Weighted cluster bounds for the Hubbard model on a chain with four-rings and three sites per cell at n = 2/3

Spin-½ electrons move on an infinite one-dimensional lattice with sites A, B and C in each cell. Each cell's bonds, with the far end's cell offset in brackets, are of three types:
  α: A–B
  β: B–C
  γ: A–B(1), B–A(1)
Coordination numbers are 3 for A, 4 for B, and 1 for C.

  H = −Σ_bonds t T_ij + Σ_sites U d_i,

with T_ij = Σ_σ (c†_iσ c_jσ + h.c.), n_i = n_i↑ + n_i↓ and d_i = n_i↑ n_i↓. Here t = 1 and U = 8. There are n = 2/3 electrons per site, or 2 per cell, and e is the ground-state energy per site. How well do clusters of 2 to 7 sites, and stars, bound e from below?

Bounds are rounded outwards (lower ones down, upper ones up), and levels are rounded down unless marked “about”. Unless stated otherwise, gaps and percentages come from the printed numbers.

Single bonds. Sharing each site's terms equally among its bonds writes H − μ Σ n_i, with μ = −0.5, as a sum of two-site operators h.
  α, 1 per cell (1 = A, 2 = B): h = −T_12 + (8/3) d_1 + 2 d_2 + (1/6) n_1 + 0.125 n_2. With N = 0 to 4 electrons the lowest levels are 0, 7/48 − (1/48)√2305 ≥ −0.8544, −0.8672, 133/48 − (1/48)√2593 ≥ 1.7099 and 5.25.
  β, 1 per cell (1 = B, 2 = C): h = −T_12 + 2 d_1 + 8 d_2 + 0.125 n_1 + 0.5 n_2. The levels are 0, 0.3125 − 0.0625√265 ≥ −0.7050, −0.3562, 5.9375 − 0.0625√2857 ≥ 2.5968 and 11.25.
  γ, 2 per cell (1 = A, 2 = B): the same h as α.
A cell has ⟨Σ n_i⟩ = 2, so e ≥ [−0.8672 − 0.705 + 2 × (−0.8672) − 0.5 × 2]/3 ≥ −1.4356.

Stars. Give each site its own terms, with μ = 0.5, and half of each of its bonds. Its neighbours then enter through a single orbital 2, with hopping ½√(Σt²).
  A: Σt² = 3 × 1², so h = −√0.75 T_12 + 8 d_1 − 0.5 n_1, with lowest levels 0, −0.25 − 0.25√13 ≥ −1.1514, −1.6075, 3.25 − 0.25√237 ≥ −0.5988 and 7 for N = 0 to 4.
  B: Σt² = 4 × 1², so h = −T_12 + 8 d_1 − 0.5 n_1, with lowest levels 0, −0.25 − 0.25√17 ≥ −1.2808, −1.8235, 3.25 − 0.25√241 ≥ −0.6311 and 7 for N = 0 to 4.
  C: Σt² = 1², so h = −0.5 T_12 + 8 d_1 − 0.5 n_1, with lowest levels 0, −0.25 − 0.25√5 ≥ −0.8091, −1.0421, 3.25 − 0.25√229 ≥ −0.5332 and 7 for N = 0 to 4.
So e ≥ [−1.6075 − 1.8235 − 1.0421 + 0.5 × 2]/3 = −1.1577.

Upper bounds come from trial states. Uncorrelated sites, filled at random so as to minimize just the on-site terms, have energy 0. A Hartree–Fock state (local spins up to 0.39, a net spin of 0.15 per site) gives e ≤ −0.6526. Matrix-product states of bond dimension 16, 40 and 100 give e ≤ −0.7600, −0.7850 and −0.7931. A gap is the distance from a lower bound to −0.7931, relative to the energy 0.7931 gained over the uncorrelated sites.

Anderson's clusters. Averaging a ground state over the lattice's symmetries keeps its energy and gives equivalent terms equal means. So if a cluster operator h has the same total coefficient, for each type of term, as one cell of H − μ Σ n_i, then 3e − 2μ = ⟨h⟩, which is at least the lowest level λ of h over all sectors of particle number and Sᶻ. Each bound has its own best μ, and a cluster's means refer to a mixture of the lowest states of h with the right density. Several clusters (I, II, …) may share h, and then their λ add. In equal sharing, each of them counts once for every symmetric copy that it has per cell. The table gives the lower bound on e when each total is shared equally, and when the shares are optimized. Sites are named by position, so B1 is site B of cell 1.
row | sites | shape | bonds | largest sector | equal weights | optimized | gap | seconds
(a) | A0 B0 C0; A0 B0 A1 | path; path | 1α 1β; 1α 1γ | 9 | −1.3993 | −1.3424 | 69% | 0.1
(b) | A0 B0 C0; A0 B1 C1 | path; path | 1α 1β; 1β 1γ | 9 | −1.3767 | −1.3767 | 74% | <0.1
(c) | A0 B0 C0 A1 | star | 1α 1β 1γ | 36 | −1.1370 | −1.1230 | 42% | <0.1
(d) | A0 B0 C0 A1 B1 | 4-ring, one dangling site | 2α 1β 2γ | 100 | −1.0438 | −1.0296 | 30% | 0.2
(e) | A0 A1 B1 C1 A2 | star | 1α 1β 2γ | 100 | −0.9391 | −0.9391 | 18% | 0.1
(f) | A0 B0 C0 A1 B1 C1 | 4-ring, two dangling sites | 2α 2β 2γ | 400 | −1.0255 | −1.0255 | 29% | 0.1
(g) | A0 B0 A1 B1 C1 A2 | 4-ring, two dangling sites | 2α 1β 3γ | 400 | −1.0021 | −0.9166 | 16% | 0.7
(h) | A0 B0 A1 B1 C1 A2 B2 | two 4-rings, one dangling site | 3α 1β 4γ | 1225 | −0.9506 | −0.8737 | 10% | 2
With equal weights (f), (g) and (h) each lose to some smaller cluster. Optimized, (g) with 6 sites beats every equal-weight row. At equal size, optimized (e) beats (d) despite having fewer bonds.

Number the sites as listed, from 1. Row (a) has bonds α 12, β 23 in I and α 12, γ 23 in II. Its optimized weights, at μ = −0.01, round to
  h on I = −0.2 T_12 − T_23 − 0.32 d_1 + 2.49 d_2 + 8 d_3 + 0.19 n_1 + 0.09 n_2 + 0.01 n_3.
  h on II = −0.8 T_12 − 2 T_23 + 1.27 d_1 + 7.05 d_3 + 5.51 d_2 − 0.14 n_1 − 0.04 n_3 − 0.08 n_2.
With 0, 1, 2, … electrons the lowest levels are about 0.00, −0.968, −0.971, −0.968, −0.67, 2.56, 10.75 on I; 0.00, −2.22, −3.036, −2.55, −1.21, 4.91, 13.31 on II. The proved minima give e ≥ [−0.9710 − 3.0362 − 0.01 × 2]/3 = −1.3424.

Row (d) has bonds α 12 45, β 23, γ 15 24. Its optimized weights, at μ = 0.46, round to
  h = −0.59 T_12 − 0.41 T_45 − T_23 − 0.57 T_15 − 1.43 T_24 + 2.8 d_1 + 5.2 d_4 + 6.42 d_2 + 1.58 d_5 + 8 d_3 − 0.18 n_1 − 0.28 n_4 − 0.35 n_2 − 0.11 n_5 − 0.46 n_3.
The levels are about 0.00, −2.24, −3.56, −4.009, −4.007, −3.33, −1.62, 1.17, 6.07, 13.02, 21.24. The proved minimum gives e ≥ [−4.0094 + 0.46 × 2]/3 = −1.0298. A separate certificate, not shown, has less rounded coefficients, and its own minimum over all particle numbers gives −1.0296.

Row (g) has bonds α 12 34, β 45, γ 14 23 46. Its optimized weights, at μ = 0.28, round to
  h = −0.14 T_12 − 0.86 T_34 − T_45 − 1.01 T_14 − 0.16 T_23 − 0.83 T_46 + 3.49 d_1 + 2.52 d_3 + 1.99 d_6 + 0.61 d_2 + 7.39 d_4 + 8 d_5 − 0.18 n_1 − 0.09 n_3 − 0.01 n_6 + 0.01 n_2 − 0.29 n_4 − 0.28 n_5.
The levels are about 0.00, −2.09, −3.21, −3.308, −3.310, −3.12, −2.57, −1.83, 0.18, 2.72, 6.50, 13.70, 22.32. The proved minimum gives e ≥ [−3.3098 + 0.28 × 2]/3 = −0.9166.

Row (h) has bonds α 12 34 67, β 45, γ 14 23 37 46. In its certificate, at μ = 0.36, h is the sum over rows of the coefficient times the average of the operators.
operators | equal share | mean at equal shares (uncertified) | optimized coefficient, rounded
T_ij on α bonds, total −1:
  T_12, T_67 | 2/3 | 0.61 | −0.32
  T_34 | 1/3 | 0.21 | −0.68
T_ij on γ bonds, total −2:
  T_14, T_46 | 1/2 | 0.83 | −1.57
  T_23, T_37 | 1/2 | 0.97 | −0.43
d_i on A, total 8:
  d_1, d_6 | 2/3 | 0.01 | 5.09
  d_3 | 1/3 | 0.04 | 2.91
d_i on B, total 8:
  d_2, d_7 | 2/3 | 0.02 | 0.93
  d_4 | 1/3 | 0.08 | 7.07
n_i on A, total −0.36:
  n_1, n_6 | 2/3 | 0.64 | −0.25
  n_3 | 1/3 | 0.69 | −0.11
n_i on B, total −0.36:
  n_2, n_7 | 2/3 | 0.68 | 0.07
  n_4 | 1/3 | 0.76 | −0.43
The terms that leave no choice add −T_45 + 8 d_5 − 0.36 n_5.
The levels are about 0.00, −1.98, −3.04, −3.24, −3.339, −3.342, −3.18, −2.76, −2.14, −1.39, 0.89, 3.44, 6.68, 13.49, 21.84. The proved minimum gives e ≥ [−3.3422 + 0.36 × 2]/3 ≥ −0.8741. A separate certificate with less rounded coefficients gives −0.8737. Equal weights let ⟨T_12⟩ exceed ⟨T_34⟩ by 0.40, and the optimum brings both to about 0.55.

Reweighting (h) gains 0.0769, or 49% of its gap at equal weights. By the unrounded bounds of separate runs, reweighting only d_i gives 34% of that gain, only T_ij gives 27% and only n_i gives 3%. Reweighting all but d_i gives 29%, all but T_ij gives 37% and all but n_i gives 88%.

The gap 0.0806 of (h) splits among the terms of H by the difference of their uncertified means:
term | coefficient per site | mean in the bound | in the best trial state | part of the gap
T_ij on α bonds | −1/3 | 0.5500 | 0.6120 | −0.0207
T_ij on β bonds | −1/3 | 0.8739 | 0.8908 | −0.0056
T_ij on γ bonds | −2/3 | 0.8205 | 0.6561 | 0.1096
d_i on A | 8/3 | 0.0149 | 0.0135 | −0.0037
d_i on B | 8/3 | 0.0352 | 0.0337 | −0.0040
d_i on C | 8/3 | 0.0054 | 0.0073 | 0.0051
These approximate parts add up to 0.0807.

Result: −0.8737 ≤ e ≤ −0.7931, a gap of 10%. The lower bound comes from the separate certificate for row (h). The best mean-field energy found, −0.6526, is too high by 0.1405 to 0.2211.